Ground-state bootstrap of a Kerr oscillator with one-photon driving

A bosonic mode a has, with no cut-off on the number of quanta,
  H = 0.25a†³a³ − 0.5a†²a² − 3a†a − 0.25(a† + a).
Bound its lowest eigenvalue E₀ on both sides.

Bounds, including derived ones, are rounded outwards (lower ones down, upper ones up). Widths and growth factors come from the printed numbers.

Means are taken in a ground state, averaged over complex conjugation, so they are real. The equation of motion is
  [a, H] = 0.75a†²a³ − a†a² − 3a − 0.25
For y(m, n) = ⟨a†ᵐaⁿ⟩, stationarity is the recursion
  0.75(m − n) y(m + 2, n + 2) + 0.25(m − n)(3m + 3n − 7) y(m + 1, n + 1) + 0.25(m − n)(m² + mn + n² − 5m − 5n − 8) y(m, n) + 0.25n y(m, n − 1) − 0.25m y(m − 1, n) = 0
Some of its first cases, as ⟨[O, H]⟩ = 0, are
  O = a: 0.75⟨a†²a³⟩ − ⟨a†a²⟩ − 3⟨a⟩ − 0.25 = 0
  O = a²: 1.5⟨a†²a⁴⟩ − 0.5⟨a†a³⟩ − 7⟨a²⟩ − 0.5⟨a⟩ = 0
  O = a†a²: 0.75⟨a†³a⁴⟩ + 0.5⟨a†²a³⟩ − 4⟨a†a²⟩ + 0.25⟨a²⟩ − 0.5⟨a†a⟩ = 0
  O = a³: 2.25⟨a†²a⁵⟩ + 1.5⟨a†a⁴⟩ − 10.5⟨a³⟩ − 0.75⟨a²⟩ = 0
No operator lowers the ground energy, so ⟨O†[H, O]⟩ ≥ 0:
  O = a: −0.75⟨a†³a³⟩ + ⟨a†²a²⟩ + 3⟨a†a⟩ + 0.25⟨a⟩ ≥ 0
  O = a†: 0.75⟨a†³a³⟩ + 1.25⟨a†²a²⟩ − 5⟨a†a⟩ − 0.25⟨a⟩ − 3 ≥ 0
  O = a†a: 0.25⟨a⟩ ≥ 0
  O = a²: −1.5⟨a†⁴a⁴⟩ + 0.5⟨a†³a³⟩ + 7⟨a†²a²⟩ + 0.5⟨a†a²⟩ ≥ 0
  O = a†²: 1.5⟨a†⁴a⁴⟩ + 11.5⟨a†³a³⟩ + 8⟨a†²a²⟩ − 0.5⟨a†a²⟩ − 31⟨a†a⟩ − ⟨a⟩ − 14 ≥ 0

For a short certificate, H equals −12.5 + v†Gv, where the positive pivots of G's Gaussian elimination show that it is a sum of squares:
  v = (a†a², a†a, a, 1), G = [0.25, 0, −0.7095, −0.169; 0, 0.669, 0.169, −2.87; −0.7095, 0.169, 2.071, −0.25; −0.169, −2.87, −0.25, 12.5], pivots ≈ 0.25, 0.67, 0.015, 0.072
So E₀ ≥ −12.5.

By themselves, squares O†O with O above degree 3 add nothing, since their leading terms can't cancel. They count in the rows that impose both ⟨O†O⟩ ≥ 0 and ⟨O†[H, O]⟩ ≥ 0. The table has the least and greatest ⟨H⟩ that the constraints allow, for all O up to a degree, from exactly checked semidefinite duals. The width between them is relative to 4.61, the best upper bound's gain over the best coherent state, whose energy is about −7.669.

constraints | free moments | lower | upper | width | seconds
squares only | 15 | −12.2841 | none | — | 0.01
both, degree 3 | 17 | −12.28313 | −11.71 | 0.12 | 0.06
both, degree 4 | 22 | −12.28263 | −11.99 | 0.063 | 0.1
both, degree 5 | 27 | −12.28263 | −12.16 | 0.027 | 0.2
both, degree 6 | 32 | −12.28249375 | −12.28249374 | 2.2×10⁻⁹ | 0.5

A trial state with 70 oscillator states gives E₀ ≤ −12.28249374. With constraints left out at degree 5, each bound's distance from the opposite end of the best interval, [−12.28249375, −12.28249374], grows by the factor in brackets:

restriction | lower | upper
O above degree 3 only annihilates | −12.28267 (×1.3) | −11.73 (×4.5)
O above degree 3 has at most one creation operator | −12.28263 (×1.0) | −11.87 (×3.4)
⟨O†[H, O]⟩ ≥ 0 only to degree 4, stationarity kept | −12.28263 (×1.0) | −12.14 (×1.2)
⟨O†O⟩ only to degree 4 | −12.28263 (×1.0) | −12.14 (×1.2)

With ⟨H⟩ at most the trial state's energy, the constraints bound other means, beside uncertified values.

mean of | certified at degree 5 | an optimum with squares only
a†a | [3.982, 3.995] | 3.99
a†²a² | [12.004, 12.094] | 12.05
a† + a | [2.0119, 2.0157] | 2.03
a†² + a² | [0.8600, 0.8616] | 0.80

The best coherent state, rounded to a = 1.7, gives E₀ ≤ −7.661. On the Fock states |2⟩, |3⟩, |4⟩, |5⟩, |6⟩,
  H = [−7, −0.25√3, 0, 0, 0; −0.25√3, −10.5, −0.5, 0, 0; 0, −0.5, −12, −0.25√5, 0; 0, 0, −0.25√5, −10, −0.25√6; 0, 0, 0, −0.25√6, −3],
and the vector (0.02, 0.29, 1, 0.25, 0.02) gives E₀ ≤ −12.28229. The ratio ⟨a†²a²⟩/⟨a†a⟩² is in [0.752, 0.763], so the number distribution is narrower than Poisson's.